The total spin of the ground state of a Heisenberg magnet on a graph of six sites and eleven bonds

Site i has spin sᵢ and spin vector Sᵢ (ħ = 1). How large can the total spin of a ground state be, and how much does a larger spin cost?
  (a) H = S₁·S₂ + S₁·S₃ + S₁·S₄ + S₁·S₅ + S₂·S₄ + S₂·S₆ + S₃·S₄ + S₃·S₅ + S₃·S₆ + S₄·S₅ + S₅·S₆, with all spins 1/2
  (b) H = S₁·S₂ + S₁·S₃ + S₁·S₄ + S₁·S₅ + S₂·S₄ + 2S₂·S₆ + S₃·S₄ + S₃·S₅ + S₃·S₆ + S₄·S₅ + S₅·S₆, with all spins 1/2

(a) First take the state with
  S₂ + S₃ + S₅ (spin 3/2) and S₁ + S₄ + S₆ (spin 3/2) coupled to spin 0, with scalar product −15/4
In a group of sites at its largest spin p, Sᵢ acts as sᵢ/p times the group's spin, and an inner bond gives sᵢsⱼ. This gives ⟨H⟩ = −5/12 − 5/12 + 1/4 − 5/12 − 5/12 − 5/12 − 5/12 + 1/4 − 5/12 − 5/12 − 5/12 = −13/4 = −3.25.

Over all pairs of a group with total spin S, Σ Sᵢ·Sⱼ = [S(S+1) − Σ sᵢ(sᵢ+1)]/2. Two groups of sites whose spins add up to p and q have, at total spin S, a scalar product of at least [S(S+1) − p(p+1) − q(q+1)]/2. When a block's field μ equals one of its allowed values of S, S(S+1)/2 − μS is least there. A multiplet of spin 1 or more has a member with Σᵢ Sᵢᶻ ≥ 1. On it, write H as the sum of the left sides in
  (1/2)[S₂·S₆ − (S₂ + S₆)ᶻ] ≥ (1/2)[(2 − 2·(3/4))/2 − 1] = −3/8
  (1/2)[(S₁ + S₄ + S₆)·(S₂ + S₃ + S₅) − (S₁ + S₂ + S₃ + S₄ + S₅ + S₆)ᶻ] ≥ (1/2)[(2 − 2·(15/4))/2 − 1] = −15/8
  (1/2)[S₁·S₂ + S₁·S₄ + S₂·S₄] ≥ (1/2)(3/4 − 3·(3/4))/2 = −3/8
  (1/2)[S₁·S₃ + S₁·S₄ + S₁·S₅ + S₃·S₄ + S₃·S₅ + S₄·S₅ − (S₁ + S₃ + S₄ + S₅)ᶻ] ≥ (1/2)[(2 − 4·(3/4))/2 − 1] = −3/4
  (1/2)[S₃·S₅ + S₃·S₆ + S₅·S₆] ≥ −3/8
  Σᵢ Sᵢᶻ ≥ 1
The shared terms add up: 1/2 + 1/2 = 1 for S₂·S₆, S₁·S₂, S₁·S₃, S₁·S₅, S₂·S₄, S₃·S₄, S₄·S₅, S₃·S₆, S₅·S₆, S₁·S₄, S₃·S₅; −1/2 − 1/2 + 1 = 0 for S₂ᶻ, S₆ᶻ, S₁ᶻ, S₄ᶻ, S₃ᶻ, S₅ᶻ. So its energy is at least −11/4 = −2.75.

Every ground state therefore has spin 0, and reaching spin 1 costs at least −11/4 + 13/4 = 1/2 = 0.5. Numerically (uncertified) the two energies are −3.250 and −2.250, so that is 50% of the true cost.

(b) First take 3a − 2b − 2c, where a = (1,3)(2,6)(4,5), b = (1,2)(3,4)(5,6), c = (1,5)(2,4)(3,6) are products of singlets (↑↓ − ↓↑)/√2. Between two of them, Sᵢ·Sⱼ is −3/4 or 3/4 times the overlap if their bonds link i to j in an odd or even number of steps, and otherwise 0. So
  ⟨a|H|a⟩ = (3/4)(−1 − 2 − 1) = −3
  ⟨a|b⟩ = −1/4, ⟨a|H|b⟩ = (−3/16)(−1 − 1 + 1 − 1 − 1 − 2 − 1 + 1 − 1 − 1 − 1) = 3/2
  ⟨a|c⟩ = −1/4, ⟨a|H|c⟩ = (−3/16)(−1 − 1 + 1 − 1 − 1 − 2 − 1 + 1 − 1 − 1 − 1) = 3/2
  ⟨b|H|b⟩ = (3/4)(−1 − 1 − 1) = −9/4
  ⟨b|c⟩ = 1/4, ⟨b|H|c⟩ = (3/16)(−1 − 1 + 1 − 1 − 1 − 2 − 1 + 1 − 1 − 1 − 1) = −3/2
  ⟨c|H|c⟩ = (3/4)(−1 − 1 − 1) = −9/4
and ⟨H⟩ = [9·(−3) − 12·(3/2) − 12·(3/2) + 4·(−9/4) + 8·(−3/2) + 4·(−9/4)]/[9 − 12·(−1/4) − 12·(−1/4) + 4 + 8·(1/4) + 4] = −3.72.

If the spins of two groups of sites add up to p ≥ q, the scalar product of their spin vectors is at least −q(p + 1). A multiplet of spin 1 or more has a member with Σᵢ Sᵢᶻ ≥ 1. On it, write H as the sum of the left sides in
  (2/5)[S₂·S₆ − (S₂ + S₆)ᶻ] ≥ (2/5)[(2 − 2·(3/4))/2 − 1] = −3/10
  (2/5)S₂·(S₁ + S₄ + S₆) ≥ −(2/5)·(1/2)·(5/2) = −1/2
  (2/5)S₆·(S₂ + S₃ + S₅) ≥ −1/2
  (1/5)[(S₁ + S₆)·(S₂ + S₃) − (S₁ + S₂ + S₃ + S₆)ᶻ] ≥ (1/5)[(2 − 2·2)/2 − 1] = −2/5
  (1/5)[(S₁ + S₆)·(S₂ + S₅) − (S₁ + S₂ + S₅ + S₆)ᶻ] ≥ −2/5
  (1/5)[(S₂ + S₃)·(S₄ + S₆) − (S₂ + S₃ + S₄ + S₆)ᶻ] ≥ −2/5
  (1/5)[(S₂ + S₅)·(S₄ + S₆) − (S₂ + S₄ + S₅ + S₆)ᶻ] ≥ −2/5
  (1/5)[S₁·S₂ + S₁·S₄ + S₂·S₄] ≥ (1/5)(3/4 − 3·(3/4))/2 = −3/20
  (4/5)[S₁·S₃ + S₁·S₄ + S₁·S₅ + S₃·S₄ + S₃·S₅ + S₄·S₅ − (S₁ + S₃ + S₄ + S₅)ᶻ] ≥ (4/5)[(2 − 4·(3/4))/2 − 1] = −6/5
  (1/5)[S₃·S₅ + S₃·S₆ + S₅·S₆] ≥ −3/20
  (6/5)Σᵢ Sᵢᶻ ≥ 6/5
Here 2/5 + 2/5 + 2/5 + 1/5 + 1/5 + 1/5 + 1/5 = 2 for S₂·S₆; −2/5 − 1/5 − 1/5 − 1/5 − 1/5 + 6/5 = 0 for S₂ᶻ, S₆ᶻ; 2/5 + 1/5 + 1/5 + 1/5 = 1 for S₁·S₂, S₂·S₄, S₃·S₆, S₅·S₆; 1/5 + 4/5 = 1 for S₁·S₃, S₁·S₅, S₃·S₄, S₄·S₅, S₁·S₄; −1/5 − 1/5 − 4/5 + 6/5 = 0 for S₁ᶻ, S₃ᶻ, S₅ᶻ, S₄ᶻ; 4/5 + 1/5 = 1 for S₃·S₅. So its energy is at least −16/5 = −3.2.

Every ground state therefore has spin 0, and reaching spin 1 costs at least −16/5 + 93/25 = 0.52. Numerically the two energies are −3.732 and −2.664, so that is 49% of the true cost.